An electron in a nanocrystal of tetrahedral symmetry with 22 facets

In nm, the crystal is cut out by x ≤ 4, x + y ≤ 5 and x + y + z ≤ 7, with their images under permutations of x, y and z and changes of two signs. Bound the lowest eigenvalue λ of the continuum −∇² with hard walls, and the confinement energy 38.1λ/m meV for an effective mass of m = 0.04 electron masses.

Bounds are rounded outwards (lower ones down, upper ones up). Gaps, percentages and energies in meV come from the printed bounds.

facet | copies | corners | area | distance from (0, 0, 0) | copies×area/distance
x = 4 | 6 | (4, −1, −1), (4, 1, −1), (4, 1, 1), (4, −1, 1) | 4 | 4 | 6
x + y = 5 | 12 | (4, 1, −1), (5/2, 5/2, −5/2), (1, 4, −1), (1, 4, 1), (2, 3, 2), (3, 2, 2), (4, 1, 1) | 41√2/4 | 5√2/2 | 246/5
x + y + z = 7 | 4 | (3, 2, 2), (2, 3, 2), (2, 2, 3) | √3/2 | 7√3/3 | 6/7

The volume is 32 + 205 + 14/3 = 725/3, and a ball of that volume has a lower level (Faber–Krahn), so λ ≥ 0.6610. A trial state that is constant on scaled copies of the surface gives λ ≤ π²Σ(area/distance)/(3×volume) ≈ π²×56.057/(3×241.67), at most 0.7632.

The section at height z or −z has the area S = 46 for 0 ≤ z ≤ 1, 50 − 4z² for 1 ≤ z ≤ 2, 66 − 14z − z² for 2 ≤ z ≤ 5/2, 91 − 34z + 3z² for 5/2 ≤ z ≤ 3 and 100 − 40z + 4z² for 3 ≤ z ≤ 4. By Faber–Krahn in the plane it costs at least V = (2.4048255…)²π/S, so the lowest level of −f″ + Vf is a lower bound. With each slab's least V, integrate −f″ + Vf = 0.608f downwards from f(4) = 0:

down to z | largest S | V ≥ | −f′/f
3.75 | 6.250 | 2.90 | 4.19
3.5 | 9.000 | 2.01 | 2.24
3.25 | 12.25 | 1.48 | 1.59
3 | 16.00 | 1.13 | 1.23
2.75 | 20.19 | 0.899 | 0.998
2.5 | 24.75 | 0.734 | 0.824
2.25 | 29.44 | 0.617 | 0.685
2 | 34.00 | 0.534 | 0.569
1.75 | 37.75 | 0.481 | 0.470
1.5 | 41.00 | 0.443 | 0.384
1.25 | 43.75 | 0.415 | 0.306
1 | 46.00 | 0.394 | 0.234
0.75 | 46.00 | 0.394 | 0.170
0.5 | 46.00 | 0.394 | 0.112
0.25 | 46.00 | 0.394 | 0.056
0 | 46.00 | 0.394 | 0.0027

With no node and f still growing at the middle, λ ≥ 0.608. Among states even under x ↔ y and x ↔ −y, Liu's Crouzeix–Raviart bound (11584 faces) puts the first two levels above 0.634 and 1.2. Given the second, Lehmann–Goerisch turns each Ritz upper bound into a lower one, here with polynomials on 94 tetrahedra:

degree | functions | lower | upper | gap/upper | time
2 | 122 | 0.668 | 0.697 | 4.2% | 30 ms
3 | 415 | 0.68350 | 0.68446 | 0.14% | 60 ms
4 | 988 | 0.68394 | 0.68418 | 0.035% | 0.1 s
6 | 3350 | 0.684073 | 0.684102 | 0.0042% | 0.9 s

With 0.684073 ≤ λ ≤ 0.684102, the energy is 651.579 to 651.608 meV, of which Faber–Krahn proves 97% and the slices 89%. The lowest level that is odd under x ↔ y lies in [1.3938, 1.3951], by the same method, so it is 675.9 to 677.3 meV higher.